Pairing of 12 active spin-½ atoms in shells of a 2:1 prolate trap: quasi-spin bounds

Above two frozen levels, the model keeps five levels at ε = 0, 1, 2, 3, 4 (in model units), with room for 3, 3, 6, 6, 10 time-reversed pairs. Of the 12 spin-½ atoms, two in level 1 stay unpaired (seniority 2), and their fixed energy 0 is left out. With p_j pairs in level j, and S₊ = Σ S_j₊ creating a pair in any state,
H = 2 p₂ + 4 p₃ + 6 p₄ + 8 p₅ − G S₊S₋, G = 0.8.
Bound the lowest energy E in this sector.

Bounds are rounded outwards (lower ones down, upper ones up), and the terms that go into them to the safe side. Gaps come from the printed numbers, unless stated otherwise.

Blocking leaves Ω = 1, 3, 6, 6, 10 places for 5 pairs. The levels are quasi-spins 1/2, 3/2, 3, 3, 5, with S_j₊S_j₋ = p_j(Ω_j − p_j + 1). The Fermi sea p = (1, 3, 1, 0, 0) gives E ≤ 10 − 0.8·(1·1 + 3·1 + 1·6) = 2. The total quasi-spin is ≤ 13, so its Casimir gives S₊S₋ ≤ 5·22 = 110 and E ≥ 10 − 0.8·110 = −78. The state φ that attains 110 fills each level to 5/26, and has energy (5/26)·146 − 88 ≤ −59.9.

Pair vibrations (RPA). Close the lowest two levels, with four pairs and energy 6. Let b = S_j₋/√Ω_j above and S_j₊/√Ω_j below. Then b†b is at most the number of excitations and [b, b†] ≤ 1, so Bogoliubov's sum of squares for true bosons, if stable, still bounds H from below. Give the bosons the coupling 0.076, and bound the other 0.724 of G by the Casimir. The modes solve
1/z + 3/(z − 2) + 6/(4 − z) + 6/(6 − z) + 10/(8 − z) = 1/0.076.
At z = 2.94 the left side is at most 0.341 + 3.192 + 5.661 + 1.961 + 1.977 < 1/0.076, so this chemical potential is stable, and the roots below that are ≤ 0.1 and 2.64. Their shifts from the closed levels give the zero-point energy, and the extra pair counts at the chemical potential, so E ≥ 6 + 2.94 − (0.1 − 0) − (2.64 − 2) − 0.724·110 ≥ −71.5.

Schur complement. The state φ draws 5 of 26 places without replacement, so its energy variance is (5·21/25)·[964/26 − (146/26)²] ≤ 23.29. Orthogonal to φ the quasi-spin is ≤ 12, so S₊S₋ ≤ 4·21 and H ≥ 10 − 0.8·84 = −57.2. With φ's energy rounded down, the lower root of (−59.93 − E)(−57.2 − E) = 23.29 gives E ≥ −63.59.

Two-level pieces. Write H as a sum of four pieces, each with one step of the spectrum and a share of G, so that E is at least the sum of their minima. With q pairs above level k, a piece is tridiagonal in q, for two quasi-spins that Perron–Frobenius makes maximal.
k | piece | quasi-spins | q | lowest ≥
1 | 2 q − 0.128 S₊S₋ | 1/2, 25/2 | 4 to 5 | −4.728
2 | 2 q − 0.208 S₊S₋ | 2, 11 | 1 to 5 | −14.895
3 | 2 q − 0.24 S₊S₋ | 5, 8 | 0 to 5 | −20.909
4 | 2 q − 0.224 S₊S₋ | 8, 5 | 0 to 5 | −21.435
Piece 1 has diagonal (−3.392, −3.44) and off-diagonal −0.128·(√105). Shifted by 4.728, its pivots are 1.34, 0.00034 > 0.
Piece 2 has diagonal (−3.408, −5.984, −7.728, −8.64, −8.72) and off-diagonal −0.208·(√168, √360, √456, √360). Shifted by 14.895, its pivots are 11.5, 8.28, 5.29, 2.52, 0.00054 > 0.
Piece 3 has diagonal (−7.2, −8.56, −8.96, −8.4, −6.88, −4.4) and off-diagonal −0.24·(√480, √840, √1008, √936, √600). Shifted by 20.909, its pivots are 13.7, 10.3, 7.27, 4.52, 2.10, 0.029 > 0.
Summing all four, E ≥ −61.97.

Barta. No off-diagonal element of H is positive, so E is at least the least local energy Hψ/ψ of any ψ > 0. With the amplitude Π x_j^p_j on each placement of the 5 pairs, Hψ/ψ = Σ 2ε_j p_j − G[5 + (Σ p_j/x_j)(Σ (Ω_j − p_j) x_j)]. For x = 1, 0.8954, 0.8025, 0.7277, 0.6657, the five lowest of the 86 fillings p and the highest are
(0, 0, 0, 5, 0): 30 − 0.8·(5 + 6.87097·15.8859) ≥ −61.322
(1, 3, 1, 0, 0): 10 − 0.8·(5 + 5.59657·15.0357) ≥ −61.319
(1, 0, 4, 0, 0): 16 − 0.8·(5 + 5.98443·15.3144) ≥ −61.319
(0, 0, 5, 0, 0): 20 − 0.8·(5 + 6.23053·15.5119) ≥ −61.318
(0, 0, 0, 0, 5): 40 − 0.8·(5 + 7.5109·16.1959) ≥ −61.317
(1, 1, 0, 0, 3): 26 − 0.8·(5 + 6.62336·15.6319) ≥ −60.829
So E ≥ −61.322.

The projected BCS state (S₁₊ + 0.9 S₂₊ + 0.81 S₃₊ + 0.73 S₄₊ + 0.67 S₅₊)⁵|blocked⟩/5! has a squared norm of about 4173, the t⁵ coefficient of (1 + t) (1 + 0.81 t)³ (1 + 0.6561 t)⁶ (1 + 0.5329 t)⁶ (1 + 0.4489 t)¹⁰. It has ⟨p⟩ ≈ 0.299, 0.764, 1.29, 1.09, 1.56 and, from unrounded values, Σ 2ε_j⟨p_j⟩ ≤ 25.6856 and ⟨S₊S₋⟩ ≥ 108.4721, so E ≤ 25.6856 − 0.8·108.4721 ≤ −61.092. Barta's least and greatest local energies Hψ/ψ for a converged ψ > 0 (86 components, 20 ms) give −61.093 ≤ E ≤ −61.092, with ⟨p⟩ ≈ 0.300, 0.761, 1.29, 1.09, 1.56. That upper bound is a gain of 63.092 on the sea, which this projected state matches to these digits.

The column G = 0.8 gives the gap from each lower bound above to −61.092, as a share of that gain. The other two use their own gains, and retuned, unrounded bounds.
method | G = 0.2 | G = 0.8 | G = 3.2 | time
Casimir | 188% | 27% | 5.9% | <1 ms
bosons | 93% | 16% | 3.7% | 0.2 s
Schur | 137% | 4.0% | 0.024% | <1 ms
two-level pieces | 35% | 1.4% | 0.066% | 50 ms
Barta | 13% | 0.36% | 0.017% | 30 ms